Bounds without integrals for a quadratic-plus-sextic potential in four dimensions

(a) A particle in four dimensions has H = −∇² + V with V = 4r⁶ − 4r² (ħ²/2m = 1). E₀ is its lowest energy with angular momentum ℓ = 1. Enclose E₀ between the extremes of local energies.
(b) As in (a), with ℓ = 2.
(c) As in (a), with ℓ = 3.

Bounds are rounded outwards (lower ones down, upper ones up). Gaps and percentages come from the rounded numbers as printed.

(a) Writing ψ = rYf(r), with Y a spherical harmonic, makes f a radial function in 6 dimensions, with ∇²f = f″ + 5f′/r and weight r⁵.

The positive function φ = exp(−∫W dr) has the local energy U = Hφ/φ = V + div W − W², where div W = W′ + 5W/r. Barta's inequality gives E₀ ≥ inf U. If φ has finite energy, its energy is an average of U, so E₀ ≤ sup U too.

With W = br³ + ar, U = (4 − b²)r⁶ − 2abr⁴ + (−a² + 8b − 4)r² + 6a, and inf U is largest near a = 1.92 and b = 1.33. For W = 4r³/3 + 23r/12,
  div W = 32r²/3 + 23/2 and W² = 16r⁶/9 + 46r⁴/9 + 529r²/144
  U = 20r⁶/9 − 46r⁴/9 + 431r²/144 + 23/2
  U − 23/2 = 20r⁶/9 − 46r⁴/9 + 431r²/144 = (20/9)r²(r² − 23/20)² + 13r²/240 ≥ 0
so E₀ ≥ 23/2 = 11.5.

The same form can make sup U small instead. For W = 2r³ + 3r/2,
  div W = 16r² + 9 and W² = 4r⁶ + 6r⁴ + 9r²/4
  U = −6r⁴ + 39r²/4 + 9
  13 − U = 6r⁴ − 39r²/4 + 4 = 6(r² − 13/16)² + 5/128 ≥ 0
so E₀ ≤ 13. Here φ = e^(−r⁴/2 − 3r²/4) decays.

So 11.50 ≤ E₀ ≤ 13.00, a gap of 11% of the height above the bottom of the well (13.5). Numerically (uncertified) E₀ ≈ 11.951. On the same scale the lower bound misses it by 3.3%, and the upper by 7.8%.

(b) Writing ψ = r²Yf(r), with Y a spherical harmonic, makes f a radial function in 8 dimensions, with ∇²f = f″ + 7f′/r and weight r⁷.

The positive function φ = exp(−∫W dr) has the local energy U = Hφ/φ = V + div W − W², where div W = W′ + 7W/r.

With W = br³ + ar, U = (4 − b²)r⁶ − 2abr⁴ + (−a² + 10b − 4)r² + 8a, and inf U is largest near a = 2.28 and b = 1.30. For W = 13r³/10 + 23r/10,
  div W = 13r² + 92/5 and W² = 169r⁶/100 + 299r⁴/50 + 529r²/100
  U = 231r⁶/100 − 299r⁴/50 + 371r²/100 + 92/5
  U − 109/6 = 231r⁶/100 − 299r⁴/50 + 371r²/100 + 7/30 = (r² − 4/3)²(231r²/100 + 959/8800) + (25/352)(r² − 56/75)² ≥ 0
so E₀ ≥ 109/6 > 18.16.

The same form can make sup U small instead. For W = 2r³ + 3r/2,
  div W = 20r² + 12 and W² = 4r⁶ + 6r⁴ + 9r²/4
  U = −6r⁴ + 55r²/4 + 12
  20 − U = 6r⁴ − 55r²/4 + 8 = 6(r² − 55/48)² + 47/384 ≥ 0
so E₀ ≤ 20. Here φ = e^(−r⁴/2 − 3r²/4) decays.

So 18.16 ≤ E₀ ≤ 20.00, a gap of 9.1% of the height above the bottom of the well (20.3). Numerically (uncertified) E₀ ≈ 18.734. On the same scale the lower bound misses it by 2.8%, and the upper by 6.2%.

(c) Writing ψ = r³Yf(r), with Y a spherical harmonic, makes f a radial function in 10 dimensions, with ∇²f = f″ + 9f′/r and weight r⁹.

The positive function φ = exp(−∫W dr) has the local energy U = Hφ/φ = V + div W − W², where div W = W′ + 9W/r.

With W = br³ + ar, U = (4 − b²)r⁶ − 2abr⁴ + (−a² + 12b − 4)r² + 10a, and inf U is largest near a = 2.59 and b = 1.27. For W = 6r³/5 + 13r/5,
  div W = 72r²/5 + 26 and W² = 36r⁶/25 + 156r⁴/25 + 169r²/25
  U = 64r⁶/25 − 156r⁴/25 + 91r²/25 + 26
  U − 103/4 = 64r⁶/25 − 156r⁴/25 + 91r²/25 + 1/4 = (r² − 5/4)²(64r²/25 + 4/25) + r²/25 ≥ 0
so E₀ ≥ 103/4 = 25.75.

The same form can make sup U small instead. For W = 2r³ + 5r/3,
  div W = 24r² + 50/3 and W² = 4r⁶ + 20r⁴/3 + 25r²/9
  U = −20r⁴/3 + 155r²/9 + 50/3
  167/6 − U = 20r⁴/3 − 155r²/9 + 67/6 = (20/3)(r² − 31/24)² + 19/432 ≥ 0
so E₀ ≤ 167/6 < 27.84. Here φ = e^(−r⁴/2 − 5r²/6) decays.

So 25.75 ≤ E₀ ≤ 27.84, a gap of 7.5% of the height above the bottom of the well (28.0). Numerically (uncertified) E₀ ≈ 26.474. On the same scale the lower bound misses it by 2.6%, and the upper by 4.9%.